An acceptor in a spherical valence band in an exchange field

The Luttinger parameters are γ₁ = 1 and γ₂ = γ₃ = 0.35. With spin-3/2 matrices J, in effective atomic units, H = 0.9375p² − 0.35(p·J)² − J_z − 1/r. Enclose E, the lowest level with F_z = L_z + J_z = 1/2 and odd parity, in the 3D continuum.

Bounds are rounded outwards (lower ones down, upper ones up). Gaps and percentages come from the printed numbers.

The bands' inverse masses are 0.3 and 1.7. At p = 0 the states J_z = 3/2, 1/2, −1/2, −3/2 have energies −1.5, −0.5, 0.5 and 1.5, so the lowest edge is E₀ = −1.5. The kinetic energy is ½p·Gp for a 12×12 matrix G, whose symmetric choice has eigenvalues −0.4 (×4), 1.35 (×6) and 2.75 (×2). The momenta commute, so 0.7iε_abc J_c can be added to G_ab for free, which makes them 0.3 (×10) and 4.5 (×2).

The kinetic energy is at least 0.15p², and the sector's lowest Coulomb level has n = 2, so E ≥ −1/(2·0.3·2²) − 1.5 ≥ −1.9167. From above, the trial function r e^(−λr) with nℓ, m, spin = 2p, −1, 3/2 has ⟨H⟩ = 0.57λ² − 0.5λ − 1.5, and λ = 0.44 gives E ≤ −1.6096.

To prove E ≥ ε, show that H − ε has no negative eigenvalue. For a share t of the kinetic energy, write H − ε = [t(p² + λ²)/2 − 1/r] + W. The bracket is diagonal in the Sturmians, which are Coulomb functions with the common exponent λ and ⟨1/r⟩ = 1. Its entries are tλn − 1, with n = radial nodes + ℓ + 1, so only the first few are negative. W is a sum of squares ‖Xψ‖². Projecting each Xψ on a few Sturmians can only lower it, and leaves a finite matrix (Bazley–Fox).

Now every square is projected on n ≤ N + 1 and ℓ ≤ max ℓ + 1. The upper bound is Rayleigh–Ritz's on n ≤ N, with its own λ, and both are checked in interval arithmetic.
N | max ℓ | functions | λ | t | lower | upper | gap/binding | seconds, given λ
2 | 1 | 3 | 1.1 | 0.27 | −1.664 | −1.611 | 0.40 | 0.2
3 | 2 | 6 | 0.95 | 0.298 | −1.645 | −1.614 | 0.23 | 0.2
4 | 3 | 13 | 0.95 | 0.29 | −1.6367 | −1.6284 | 0.062 | 0.2
6 | 5 | 31 | 0.95 | 0.29 | −1.63407 | −1.63274 | 0.010 | 0.2
8 | 6 | 53 | 0.95 | 0.29 | −1.633743 | −1.63331 | 0.0032 | 0.2
11 | 7 | 102 | 0.95 | 0.29 | −1.633667 | −1.633619 | 3.6e-4 | 0.1
15 | 8 | 162 | 0.95 | 0.29 | −1.6336503 | −1.633635 | 1.1e-4 | 0.3
21 | 9 | 300 | 0.95 | 0.29 | −1.63364696 | −1.63364556 | 1.0e-5 | 0.5
29 | 11 | 524 | 0.95 | 0.296 | −1.63364619 | −1.63364601 | 1.3e-6 | 1
The binding energy obeys 0.13364601 ≤ E₀ − E ≤ 0.13364619, and relative gaps use its lower end. The earlier lower bound falls short of the best upper one by 212% (heaviest mass).

At N = 21 and ε = −1.63364696, W = ½p·(G − 0.29)p + diag(0.00278446, 1.00278446, 2.00278446, 3.00278446).

Keeping only the lowest angular momenta, at N = 21 and the same λ, with t searched afresh:
max ℓ | its weight in ψ at N = 29 (uncertified) | lower | upper
1 | 0.8817 | −1.644 | −1.615
3 | 0.1100 | −1.6351 | −1.6313
5 | 0.0078 | −1.633741 | −1.63348
7 | 4.1e-4 | −1.6336515 | −1.6336379

The best Ritz function's moments (uncertified), with the first trial's in brackets, are ⟨1/r⟩ ≈ 0.310 (0.220), ⟨r⟩ ≈ 4.34 (5.68), ⟨p²⟩ ≈ 0.479 (0.194), ⟨J_z⟩ ≈ 1.48 (1.50) and ⟨J_z²⟩ ≈ 2.21 (2.25).

Other levels, bounded the same way:
sector | level | lower | upper | level − E ≥ | ≤
F_z = 3/2, even | 1 | −2.27919 | −2.27908 | −0.64555 | −0.64543
F_z = 1/2, even | 1 | −1.61609 | −1.61523 | 0.01755 | 0.01842
F_z = 3/2, odd | 1 | −1.75481 | −1.75479 | −0.12117 | −0.12114

Varying the coefficient of −J_z:
coefficient of −J_z | E₀ | binding at least | at most
0 | 0 | 0.38362 | 0.38363
0.5 | −0.75 | 0.15974 | 0.15976
1 | −1.5 | 0.13364 | 0.13365
2 | −3 | 0.12452 | 0.12453
4 | −6 | 0.12095 | 0.12096